Electrons at fillings 1/7, 2/7 and 3/7 of the n = 1 Landau level, with Rytova–Keldysh screening

Spin-polarized electrons on the infinite plane are confined to the n = 1 Landau level, with ν particles per flux quantum. Lengths are in magnetic lengths ℓ, and energies in e²/ℓ. The sheet is polarizable, with screening length 3. The pair potential is v(r) = ∫₀^∞ exp(−z) dz/√(r² + 9z²), with transform v̂(k) = 2π/(k(1 + 3k)). The level's form factor is F = 1 − (1/2)x, with x = k². We bound ε, the least interaction energy per particle less the uniform mean field, in this projected model.

Bounds are rounded outwards: lower ones and their terms down, and upper ones (the trial states' energies) up. Gaps and percentages come from the printed numbers.

The guiding centres Rⱼ have a structure factor s = ⟨|Σⱼ exp(ik·Rⱼ)|²⟩/N ≥ 0, averaged over angles and without the mean density's peak. Write x = k² and [f] = ∫s f exp(−x/2) dx. A particle has on average aₘ = 2ν − 2(−1)ᵐ + [Lₘ] ≥ 0 partners of relative angular momentum m, with Laguerre's Lₘ(x). The statistics make aₘ = 0 for even m. With U = (1 − (1/2)x)² v̂/(4π), ε = ε₀ + [U]/2, where ε₀ = −½∫U exp(−x/2) dx = −0.19013, rounded down. Since s ≥ 0, any W ≤ U has [W] ≤ [U]. A certificate is a W whose moment the constraints bound from below. Interval arithmetic proves each inequality for all x > 0.

Those are the pair constraints. For three-fermion operators O, ⟨O†O + OO†⟩ ≥ 0 gives matrix conditions on the same unknowns. T2 is for a pair with odd m and a hole with angular momentum j about it, up to some m + j. Its diagonal is aₘ/4 + [ψ] ≥ 1, where ψ = 2(i!/(i + l)!) xˡ Lᵢ⁽ˡ⁾(x)² exp(−x/2), i = min(m, j) and l = |m − j|. T1 is for three particles, up to some total angular momentum, and starts with 3a₁ + a₃ ≥ 16 − 16/(3ν).

ν = 1/7.
W = 0.0584L₀ + 0.0315L₁ + 0.0309L₂ + 0.0144L₃ + 0.0058L₄ + 0.002L₅ = 0.143 − 0.1697x + 0.1289x²/2 − 0.0576x³/6 + 0.0158x⁴/24 − 0.002x⁵/120 ≤ U

x | 0.5 | 1.3 | 2 | 5.1 | 7 | 13.1
U | 0.1274 | 0.0122 | 0 | 0.0684 | 0.1322 | 0.3588
W | 0.0731 | 0.0120 | −0.0054 | 0.0683 | 0.1209 | 0.3565

So [W] = 0.0944 − 0.286ν + 0.0315a₁ + 0.0144a₃ + 0.002a₅, and ε ≥ −0.19013 + 0.02677 = −0.16336.

ν = 2/7.
W = 0.01872L₀ + 0.00387L₁ + 0.01401L₂ + 0.00432L₃ + 0.00104L₄ + 0.00015L₅ = 0.04211 − 0.04976x + 0.03471x²/2 − 0.00998x³/6 + 0.00179x⁴/24 − 0.00015x⁵/120 ≤ U

x | 0.5 | 1 | 2.2 | 4 | 7.8 | 10 | 15 | 20.1
U | 0.1274 | 0.0312 | 0.0006 | 0.0357 | 0.1605 | 0.2412 | 0.4322 | 0.6321
W | 0.0214 | 0.0081 | 0.0006 | 0.0321 | 0.1605 | 0.2375 | 0.4134 | 0.6191

So [W] = 0.05086 − 0.08422ν + 0.00387a₁ + 0.00432a₃ + 0.00015a₅, and ε ≥ −0.19013 + 0.01339 = −0.17674.

ν = 3/7. Use T2 for m = 1 and j = 2, with ψ = x(2 − x)² exp(−x/2). The optimum with pair constraints alone violates it, with a₁/4 + [ψ] = 0.696.
W = 0.01307L₀ + 0.0043675L₁ + 0.00878L₂ + 0.001L₃ + 0.00907ψ = 0.0272175 − 0.0249275x + 0.01178x²/2 − 0.001x³/6 + 0.00907ψ ≤ U

x | 0.5 | 1 | 1.8 | 4 | 7.1 | 10 | 13.5
U | 0.1274 | 0.0312 | 0.0007 | 0.0357 | 0.1357 | 0.2412 | 0.3742
W | 0.0242 | 0.0135 | 0.0007 | 0.0307 | 0.1356 | 0.2394 | 0.3730

So [W] ≥ 0.02119 + 0.0003a₃ + 0.00907(a₁/4 + [ψ] − 1) + 0.0007(3a₁ + a₃ − 32/9), and ε ≥ −0.19013 + 0.01059 = −0.17954.

Upper bounds come from Hartree–Fock states. Uniform occupation gives νε₀, and each density wave adds its direct energy less its exchange.

State | ν = 1/7 | ν = 2/7 | ν = 3/7
uniform occupation | −0.0271 | −0.0543 | −0.0814
stripes | −0.1324 (period 6.4) | −0.1527 (period 5.4) | −0.1629 (period 5.2)
triangular Wigner crystal | −0.1534 | −0.1636 | −0.1655
triangular crystal of 2-particle bubbles | −0.1202 | −0.1578 | −0.1675
triangular crystal of 3-particle bubbles | – | −0.1410 | −0.1632

Optimized lower bounds follow, first from the pair constraints up to a given m, and last with one group of them left out.

Constraints | ν = 1/7 | ν = 2/7 | ν = 3/7 | Time
s ≥ 0 alone | −0.1902 | −0.1902 | −0.1902 | –
m ≤ 1 | −0.1902 | −0.1902 | −0.1902 | 0.03 s
m ≤ 3 | −0.1702 | −0.1773 | −0.1808 | 0.04 s
m ≤ 5 | −0.1633 | −0.1768 | −0.1808 | 0.06 s
m ≤ 7 | −0.1606 | −0.1765 | −0.1807 | 0.05 s
m ≤ 11 | −0.1596 | −0.1764 | −0.1806 | 0.08 s
m ≤ 15 | −0.1595 | −0.1763 | −0.1806 | 0.1 s
m ≤ 19 | −0.1595 | −0.1763 | −0.1806 | 0.1 s
pairs and T1 to 15 | −0.1595 | −0.1763 | −0.1793 | 0.2 s
pairs and T2 to 4 | −0.1595 | −0.1763 | −0.1795 | 0.1 s
pairs and T2 to 10 | −0.1595 | −0.1747 | −0.1778 | 0.3 s
pairs and T1 to 15 and T2 to 16 | −0.1594 | −0.1731 | −0.1766 | 1.3 s
m ≤ 19 without the statistics' zeros | −0.1595 | −0.1766 | −0.1807 | –
m ≤ 19 without aₘ ≥ 0 | −0.1770 | −0.1792 | −0.1814 | –

With gaps relative to the best trial state's gain over uniform occupation:
At ν = 1/7, −0.1594 ≤ ε ≤ −0.1534 (4.8%); T1 and T2 close 1.6% of the gap that pairs leave.
At ν = 2/7, −0.1731 ≤ ε ≤ −0.1636 (8.7%); T1 and T2 close 25% of the gap that pairs leave.
At ν = 3/7, −0.1766 ≤ ε ≤ −0.1675 (11%); T1 and T2 close 31% of the gap that pairs leave.

The first amplitudes at the relaxations' optima are uncertified, and 0 means under 0.0005.

m | 1 | 3 | 5 | 7
pseudopotential Vₘ | 0.275 | 0.224 | 0.186 | 0.163
ν = 1/7: aₘ with pair constraints | 0 | 0 | 0 | 0
with T1 and T2 | 0 | 0 | 0 | 0
in the best trial state | 0 | 0.01 | 0.10 | 0.39
ν = 2/7: aₘ with pair constraints | 0 | 0 | 2.73 | 3.58
with T1 and T2 | 0.25 | 0 | 2.61 | 1.24
in the best trial state | 0.13 | 0.89 | 1.81 | 1.74
ν = 3/7: aₘ with pair constraints | 0.88 | 0 | 5.10 | 1.91
with T1 and T2 | 1.00 | 0.82 | 2.83 | 1.62
in the best trial state | 1.21 | 1.09 | 1.87 | 2.22